Casimir bounds for Mn₁₂ as a ring of 12

All 12 sites are Mn³⁺ (s = 2). H = Σ J Sᵢ·Sⱼ over 12 bonds (model values, cm⁻¹):
J = 12 on 1–2, 1–12, 2–3, 3–4, 4–5, 5–6, 6–7, 7–8, 8–9, 9–10, 10–11, 11–12
Bound E₀, the lowest of its 2.4×10⁸ energies, by splitting H into solvable pieces.

Bounds, including those in the coupled state's steps, are rounded outwards (lower ones down, upper ones up). Gaps, the slack and its shares come from the printed numbers.

If H is a sum of pieces, E₀ is at least the sum of their lowest eigenvalues. S(A) sums the spins on the sites A, so S(A)² = Σ s(s+1) + 2Σ Sᵢ·Sⱼ. Two such spins of sizes a and b, coupled to c (written a ⊗ b → c), have S(A)·S(B) = [c(c+1) − a(a+1) − b(b+1)]/2. Images are under the 24 symmetries generated by (2 12)(3 11)(4 10)(5 9)(6 8) and (1 2 3 4 5 6 7 8 9 10 11 12).

Minimizing each bond, E₀ ≥ −12×12×2×(2 + 1) = −864. That would need S₁·S(2,12) = −2×6 = −12, below its minimum −10.

A star is a site with some of its neighbours. A linear program shares the couplings among stars:
  6 S₁·S(2,12) ≥ −6×2×(4 + 1) = −60 [12 images]
Pairs in several pieces get their full J: 2×6 = 12 on 1–2 (and pairs equivalent by symmetry). So E₀ ≥ −12×60 = −720.

Any state's mean energy bounds E₀ from above. A collinear state with 2, 4, 6, 8, 10, 12 down satisfies every bond and gives −12×48 = −576. In a coupled state Sᵢ acts as gᵢS(A) (projection theorem), with g = 1 at first. Joining A to B adds the energy K times the product S(A)·S(B), where K = Σ J gᵢgⱼ over the bonds between them:
  Align S(5,7) to 4: g = 1/2.
  Align S(8,10) to 4: g = 1/2.
  S(8,10) with S₉, 4 ⊗ 2 → 2: product (6 − 20 − 6)/2 = −10, K = 2×12×(1/2) = 12, energy −120; g scales by (20 − 10)/6 = 5/3 and −2/3.
  S(8,9,10) with S₁₂, 2 ⊗ 2 → 4: product (20 − 6 − 6)/2 = 4, K = 0, energy 0; g scales by 1/2 and 1/2.
  S(8,9,10,12) with S₁₁, 4 ⊗ 2 → 2: product (6 − 20 − 6)/2 = −10, K = 12×(5/12) + 12×(1/2) = 11, energy −110; g scales by (20 − 10)/6 = 5/3 and −2/3.
  S₂ with S(8…12), 2 ⊗ 2 → 4: product (20 − 6 − 6)/2 = 4, K = 0, energy 0; g scales by 1/2 and 1/2.
  S(5,7) with S₆, 4 ⊗ 2 → 2: product (6 − 20 − 6)/2 = −10, K = 2×12×(1/2) = 12, energy −120; g scales by (20 − 10)/6 = 5/3 and −2/3.
  S₃ with S(5,6,7), 2 ⊗ 2 → 4: product (20 − 6 − 6)/2 = 4, K = 0, energy 0; g scales by 1/2 and 1/2.
  S₁ with S(2,8…12), 2 ⊗ 4 → 2: product (6 − 6 − 20)/2 = −10, K = 12×(1/2) + 12×(5/12) = 11, energy −110; g scales by (6 − 10)/6 = −2/3 and 5/3.
  S(1,2,8…12) with S₄, 2 ⊗ 2 → 4: product (20 − 6 − 6)/2 = 4, K = 0, energy 0; g scales by 1/2 and 1/2.
  S(1,2,4,8…12) with S(3,5,6,7), 4 ⊗ 4 → 0: product (0 − 20 − 20)/2 = −20, K = 2×12×(5/12)×(1/2) + 12×(1/2)×(1/2) + 12×(125/432)×(5/12) = 4081/432, energy < −188.93.
So E₀ ≤ −2×120 − 2×110 − 188.93 = −648.93, with S = 0.

method | certified E₀ | relative gap to −688.89
12 bonds | ≥ −864.00 | 25%
+ 12 stars | ≥ −720.00 | 4.5%
+ mixtures of S(A)², S(B)², S(A)·S(B) on pairs, ≤ 6 connected sites, stars or bicliques (<0.1 s) | ≥ −720.00 | 4.5%
SDP, ⟨O†O⟩ ≥ 0 for O linear in the spins (6 moments, <0.1 s) | ≥ −864.01 | 25%
SDP, O quadratic (126 moments, 0.1 s) | ≥ −692.42 | 0.51%
collinear | ≤ −576.00 | 16%
coupled | ≤ −648.93 | 5.8%
matrix-product state (80 multiplets kept, S = 0, 1 s) | ≤ −688.89 | 0

Uncertified ⟨Sᵢ·Sⱼ⟩, averaged over images, in the matrix-product state (coupled state in brackets): −4.78 (−4.51) on 1–2. The last split's slack, −688.89 + 720 = 31.11, divides among its pieces by how far their means in that state (from unrounded correlations) exceed their minima:
piece | mean | minimum | share with images
6 S₁·S(2,12) | −57.41 | −60 | 100%